Consistent marginals for the spin-3/2 XXZ sawtooth chain with single-ion anisotropy

Each cell n ∈ ℤ has spins aₙ and bₙ of length 3/2 (ħ = 1), and

H = Σₙ [aˣₙbˣₙ + aʸₙbʸₙ + bˣₙaˣₙ₊₁ + bʸₙaʸₙ₊₁ + 0.25 (aᶻₙbᶻₙ + bᶻₙaᶻₙ₊₁ + aᶻₙaᶻₙ₊₁) + aˣₙaˣₙ₊₁ + aʸₙaʸₙ₊₁ + 0.5 [(aᶻₙ)² + (bᶻₙ)²]].

Bound the ground-state energy per cell, e, by requiring a cluster's density matrix to look translation invariant.

Gaps and percentages come from the printed, rounded numbers, unless stated otherwise.

On the consecutive sites a₁, b₁, a₂, b₂, a₃ (written a₁…a₃), sharing each term equally among its copies gives

K = (1/2) (aˣ₁bˣ₁ + aʸ₁bʸ₁ + aˣ₂bˣ₂ + aʸ₂bʸ₂ + bˣ₁aˣ₂ + bʸ₁aʸ₂ + bˣ₂aˣ₃ + bʸ₂aʸ₃ + aˣ₁aˣ₂ + aʸ₁aʸ₂ + aˣ₂aˣ₃ + aʸ₂aʸ₃) + (1/8) (aᶻ₁bᶻ₁ + aᶻ₂bᶻ₂ + bᶻ₁aᶻ₂ + bᶻ₂aᶻ₃ + aᶻ₁aᶻ₂ + aᶻ₂aᶻ₃) + (1/6) [(aᶻ₁)² + (aᶻ₂)² + (aᶻ₃)²] + (1/4) [(bᶻ₁)² + (bᶻ₂)²],

whose translates add up to H. The lowest sectors of K begin at −3.2220 for total Sᶻ = ±½ (155 states), −3.005 for ±3/2 (135) and −2.502 for ±5/2 (101). So e ≥ −3.2220 (bounds are verified and rounded outwards). Averaged over translations, the true state has the same reduced density matrix (marginal) on a₁b₁a₂ and a₂b₂a₃, and minimizing ⟨K⟩ under that condition raises the bound to −3.1399. To see what matters, each row below requires one more operator to have the same mean on all its copies in the cluster. Each was picked for its gain and simplicity, from up to 13 tried at that step. Any last rows that gained almost nothing are left out.

operator | copies' means in the previous optimal density matrix | e ≥ | part of the full gain so far | lost if only this row is dropped (from unrounded values)
aᶻₙbᶻₙ | −0.33, −0.10 | −3.1973 | 30% | 41%
bᶻₙaᶻₙ₊₁ | −0.12, −0.32 | −3.1847 | 45% | 41%
(aᶻₙ)² | 0.49, 0.70, 0.49 | −3.1533 | 84% | 41%
bᶻₙ(aᶻₙ₊₁)³ | −0.21, −0.34 | −3.15121 | 86% | 3%
(aᶻₙ)³bᶻₙ | −0.35, −0.21 | −3.1491 | 89% | 3%

The multipliers of these conditions add terms that cancel between translates. Rounded, they give the certificate

K′ = 0.5 (aˣ₁bˣ₁ + aʸ₁bʸ₁) + 0.5 (aˣ₂bˣ₂ + aʸ₂bʸ₂) + 0.5 (bˣ₁aˣ₂ + bʸ₁aʸ₂) + 0.5 (bˣ₂aˣ₃ + bʸ₂aʸ₃) − 0.1 aᶻ₁bᶻ₁ + 0.35 aᶻ₂bᶻ₂ + 0.34 bᶻ₁aᶻ₂ − 0.09 bᶻ₂aᶻ₃ + 0.5 (aˣ₁aˣ₂ + aʸ₁aʸ₂) + 0.5 (aˣ₂aˣ₃ + aʸ₂aʸ₃) + 0.125 aᶻ₁aᶻ₂ + 0.125 aᶻ₂aᶻ₃ + 0.5 (aᶻ₂)² + 0.25 (bᶻ₁)² + 0.25 (bᶻ₂)² + 0.02 bᶻ₁(aᶻ₂)³ − 0.02 bᶻ₂(aᶻ₃)³ − 0.02 (aᶻ₁)³bᶻ₁ + 0.02 (aᶻ₂)³bᶻ₂.

The lowest sectors of K′ begin at −3.15001 for total Sᶻ = ±½, −3.063 for ±3/2 and −2.908 for ±5/2. So e ≥ −3.1501. The last row's −3.1491 uses the multipliers before rounding, and the full −3.1399 uses all the conditions, in separate certificates.

Matrix-product states of bond dimension χ give e ≤ −2.808 (χ = 2), −3.001 (χ = 4), −3.046 (χ = 8), −3.051 (χ = 16) and −3.052 (χ = 32). The best product state found has −2.707, so the correlation energy is about 0.345. The table's three lower bounds impose no condition, equal means for the terms of H, and equal marginals. The gap from the third to −3.052 is given relative to the correlation energy.

best cluster tried of each length | states | no condition | terms of H | marginals | gap | time
a₁b₁a₂ | 64 | −3.370 | −3.370 | −3.370 | 92% | 0.09 s
a₁…b₂ | 256 | −4.683 | −3.330 | −3.282 | 67% | 0.3 s
a₁…a₃ | 1024 | −3.2220 | −3.152 | −3.1399 | 25% | 3 s

Hence −3.1399 ≤ e ≤ −3.052. The lower bound comes from the marginals on a₁…a₃, by a separate certificate that is not printed. On a₁…a₃, operators outside H close 12% of the gap left at −3.152.

uncertified mean (a selection) | optimum on 5 spins | trial state
aˣₙbˣₙ + aʸₙbʸₙ | −1.265 | −1.638
bˣₙaˣₙ₊₁ + bʸₙaʸₙ₊₁ | −1.265 | −1.096
aᶻₙbᶻₙ | −0.191 | −0.260
bᶻₙaᶻₙ₊₁ | −0.191 | −0.128
aˣₙaˣₙ₊₁ + aʸₙaʸₙ₊₁ | −1.038 | −0.741
aᶻₙaᶻₙ₊₁ | −0.109 | −0.069
(aᶻₙ)² | 0.595 | 0.562
(bᶻₙ)² | 0.506 | 0.511

The optimum has entropy 1.98 bits on a₁…a₃ but 2.83 on a₁b₁a₂, a drop that no translation-invariant state can have.

With coefficient g on O = (aᶻₙ)² + (bᶻₙ)², equal marginals within a₁…a₃ and freshly optimized trial states with χ ≤ 16 give:

g | e ≥ | e ≤ | product state | gap | ⟨O⟩ at the optimum | in the trial state
0.25 | −3.440 | −3.340 | −3.022 | 31% | 1.354 | 1.257
0.5 | −3.1399 | −3.051 | −2.707 | 26% | 1.101 | 1.072
0.75 | −2.880 | −2.799 | −2.423 | 22% | 0.987 | 0.956
1 | −2.644 | −2.571 | −2.165 | 18% | 0.902 | 0.874
1.5 | −2.224 | −2.163 | −1.705 | 13% | 0.788 | 0.767